Casimir bounds for a Heisenberg magnet in a field on an infinite decorated chain of three sites per cell

Site i has spin sᵢ and spin vector Sᵢ (ħ = 1). H is the sum of h over all shifts of the site numbers by multiples of 3. Enclose the ground-state energy per cell, e₀, for
  (a) h = 2S₁·S₂ + S₁·S₅ + 2S₂·S₃ + 2S₂·S₄ − S₂·S₅ + 2S₃·S₄ − 10(S₁ᶻ + S₂ᶻ + S₃ᶻ), with all spins 3/2
  (b) h = S₁·S₂ + S₁·S₅ + S₂·S₃ + 4S₂·S₄ + S₂·S₅ + 4S₃·S₄ − 4(S₁ᶻ + S₂ᶻ + S₃ᶻ), with all spins 1/2

Bounds are rounded outwards (lower ones down, upper ones up). Percentages come from the rounded numbers as printed.

(a) Giving each term its own lowest eigenvalue, e₀ ≥ −81. Larger blocks can do better, and the addition of angular momenta solves some of them. Translates of a term count as the same term.

Two groups of sites whose spins add up to p and q have, at total spin S, a scalar product of at least [S(S+1) − p(p+1) − q(q+1)]/2. When a block's field μ equals one of its allowed values of S, S(S+1)/2 − μS is least there. Allowing single bonds to take shares of the field, write h as the sum of the left sides in
  −S₂·S₅ ≥ −9/4
  2[S₄·S₂ − (S₂ + S₄)ᶻ] ≥ 2[(2 − 2·(15/4))/2 − 1] = −15/2
  S₄·S₃ − 2(S₃ + S₄)ᶻ ≥ (6 − 2·(15/4))/2 − 4 = −19/4
  S₄·S₃ − 3(S₃ + S₄)ᶻ ≥ (12 − 2·(15/4))/2 − 9 = −27/4
  2[S₁·S₂ − (S₁ + S₂)ᶻ] ≥ −15/2
  S₁·S₅ − (S₁ + S₅)ᶻ ≥ (2 − 2·(15/4))/2 − 1 = −15/4
  S₂·S₃ − 2(S₂ + S₃)ᶻ ≥ −19/4
  S₂·S₃ − 3(S₂ + S₃)ᶻ ≥ −27/4
The shared terms add up: −2 − 1·2 − 1·3 − 2 − 1 = −10 for S₁ᶻ; −2 − 2 − 1 − 1·2 − 1·3 = −10 for S₂ᶻ; 1 + 1 = 2 for S₃·S₄, S₂·S₃; −1·2 − 1·3 − 1·2 − 1·3 = −10 for S₃ᶻ. So e₀ ≥ −44. Allowing stars (a site with some of its neighbours) gains nothing.

Over all pairs of a group with total spin S, Σ Sᵢ·Sⱼ = [S(S+1) − Σ sᵢ(sᵢ+1)]/2. Allowing fully connected groups, write h as the sum of the left sides in
  −S₂·S₅ ≥ −9/4
  3(−S₃ᶻ) ≥ −9/2
  2[S₁·S₂ − (S₁ + S₂)ᶻ] ≥ −15/2
  S₁·S₅ − (S₁ + S₅)ᶻ ≥ −15/4
  2[S₂·S₃ + S₂·S₄ + S₃·S₄ − (7/2)(S₂ + S₃ + S₄)ᶻ] ≥ 2[(63/4 − 3·(15/4))/2 − 49/4] = −20
Here −3 − 2·(7/2) = −10 for S₃ᶻ; −2 − 1 − 2·(7/2) = −10 for S₁ᶻ, S₂ᶻ. So e₀ ≥ −38. Allowing bipartite blocks (two groups with every bond between them) gains nothing.

For an upper bound, take coherent spins in a plane that contains the field, with sites 1 to 3 at 300°, 60°, 0° from the field in every cell. Each bond gives its coupling times sᵢsⱼ times a cosine, and each site its field term with sᵢ times a cosine. Leaving out any zeros, ⟨h⟩ = (9/2)·(−1/2) + (9/4)·(−1/2) + (9/2)·(1/2) + (9/2)·(−1/2) − 9/4 + (9/2)·(1/2) − 15·(1/2) − 15·(1/2) − 15 = −267/8 = −33.375.

Hence −38 ≤ e₀ ≤ −33.375, a gap of 14% of the trial energy's depth below the spectrum's mean (at 0).

(b) Term by term, e₀ ≥ −15.

If the spins of two groups of sites add up to p ≥ q, the scalar product of their spin vectors is at least −q(p + 1). Allowing single bonds to take shares of the field, write h as the sum of the left sides in
  4S₄·S₂ ≥ −4·(1/2)·(3/2) = −3
  S₄·S₃ ≥ −(1/2)·(3/2) = −3/4
  3[S₄·S₃ − (S₃ + S₄)ᶻ] ≥ 3[(2 − 2·(3/4))/2 − 1] = −9/4
  S₁·S₂ ≥ −3/4
  S₁·S₅ − (S₁ + S₅)ᶻ ≥ (2 − 2·(3/4))/2 − 1 = −3/4
  S₅·S₂ − (S₂ + S₅)ᶻ ≥ −3/4
  S₂·S₃ − (S₂ + S₃)ᶻ ≥ −3/4
Here 1 + 3 = 4 for S₃·S₄; −3 − 1 = −4 for S₁ᶻ, S₃ᶻ; −1 − 1·2 − 1 = −4 for S₂ᶻ. So e₀ ≥ −9.

Allowing stars, write h as the sum of the left sides in
  (3/5)[S₄·S₂ − (S₂ + S₄)ᶻ] ≥ (3/5)[(2 − 2·(3/4))/2 − 1] = −9/20
  S₄·S₃ − (S₃ + S₄)ᶻ ≥ −3/4
  (1/5)[S₅·S₂ − (S₂ + S₅)ᶻ] ≥ (1/5)[(2 − 2·(3/4))/2 − 1] = −3/20
  (3/5)[S₂·S₃ − (S₂ + S₃)ᶻ] ≥ −9/20
  (4/5)S₄·(S₂ + S₃) ≥ −(4/5)·(1/2)·2 = −4/5
  (8/5)[S₄·(S₂ + S₃) − (3/2)(S₂ + S₃ + S₄)ᶻ] ≥ (8/5)[(15/4 − 3/4 − 2)/2 − 9/4] = −14/5
  (3/5)S₄·(S₂ + S₃ + S₅ + S₈) ≥ −(3/5)·(1/2)·3 = −9/10
  (2/5)S₅·(S₁ + S₂ + S₄ + S₆ + S₇ + S₈) ≥ −(2/5)·(1/2)·4 = −4/5
Here 3/5 + 4/5 + 8/5 + 3/5 + 2/5 = 4 for S₂·S₄; −3/5 − 1 − (8/5)·(3/2) = −4 for S₁ᶻ; −3/5 − (1/5)·2 − 3/5 − (8/5)·(3/2) = −4 for S₂ᶻ; 1 + 4/5 + 8/5 + 3/5 = 4 for S₃·S₄; −1 − 3/5 − (8/5)·(3/2) = −4 for S₃ᶻ; 1/5 + (2/5)·2 = 1 for S₂·S₅; 3/5 + 2/5 = 1 for S₂·S₃, S₁·S₂, S₁·S₅. So e₀ ≥ −71/10 = −7.1.

Allowing fully connected groups, write h as the sum of the left sides in
  (2/3)[S₄·S₃ − (S₃ + S₄)ᶻ] ≥ (2/3)[(2 − 2·(3/4))/2 − 1] = −1/2
  (1/3)[S₅·S₂ − (S₂ + S₅)ᶻ] ≥ (1/3)[(2 − 2·(3/4))/2 − 1] = −1/4
  (1/9)S₄·(S₂ + S₃) ≥ −(1/9)·(1/2)·2 = −1/9
  (11/9)[S₄·(S₂ + S₃) − (3/2)(S₂ + S₃ + S₄)ᶻ] ≥ (11/9)[(15/4 − 3/4 − 2)/2 − 9/4] = −77/36
  (2/3)S₄·(S₂ + S₃ + S₈) ≥ −(2/3)·(1/2)·(5/2) = −5/6
  (1/3)S₄·(S₂ + S₃ + S₅ + S₈) ≥ −(1/3)·(1/2)·3 = −1/2
  S₂·S₃ + S₂·S₄ + S₃·S₄ − (3/2)(S₂ + S₃ + S₄)ᶻ ≥ (15/4 − 3·(3/4))/2 − 9/4 = −3/2
  (2/3)[S₂·S₄ + S₂·S₅ + S₄·S₅] ≥ (2/3)(3/4 − 3·(3/4))/2 = −1/2
Here 2/3 + 1/9 + 11/9 + 2/3 + 1/3 + 1 = 4 for S₃·S₄; −2/3 − (11/9)·(3/2) − 1·(3/2) = −4 for S₁ᶻ, S₃ᶻ; 1/3 + 2/3 = 1 for S₂·S₅, S₁·S₂; −(1/3)·2 − (11/9)·(3/2) − 1·(3/2) = −4 for S₂ᶻ; 1/9 + 11/9 + 2/3 + 1/3 + 1 + 2/3 = 4 for S₂·S₄; 2/3 + 1/3 = 1 for S₁·S₅. So e₀ ≥ −19/3 ≥ −6.3334. Allowing bipartite blocks gains nothing.

For an upper bound, take the state, repeated every three sites, with
  S₂ + S₃ (spin 1) and S₄ coupled to spin 1/2 up, with scalar product −1 and ⟨S₂ᶻ⟩ = ⟨S₃ᶻ⟩ = 1/3, ⟨S₄ᶻ⟩ = −1/6
In a group of sites at its largest spin p, Sᵢ acts as sᵢ/p times the group's spin, and an inner bond gives sᵢsⱼ. The moments follow from a rule: if spins p and q are coupled to total spin S with Sᶻ = S, the first has the mean z component [S(S+1) + p(p+1) − q(q+1)]/(2S + 2). A bond between separate factors of the state gives ⟨Sᵢᶻ⟩⟨Sⱼᶻ⟩. This gives ⟨h⟩ = (−1/6)·(1/3) + (−1/6)·(1/3) + 1/4 + 4·(−1/2) + (1/3)·(1/3) + 4·(−1/2) − 4·(1/2) = −23/4 = −5.75.

Hence −6.3334 ≤ e₀ ≤ −5.75, a gap of 10% of the trial energy's depth below the spectrum's mean (at 0). A ring of 12 sites gives −5.807 (uncertified).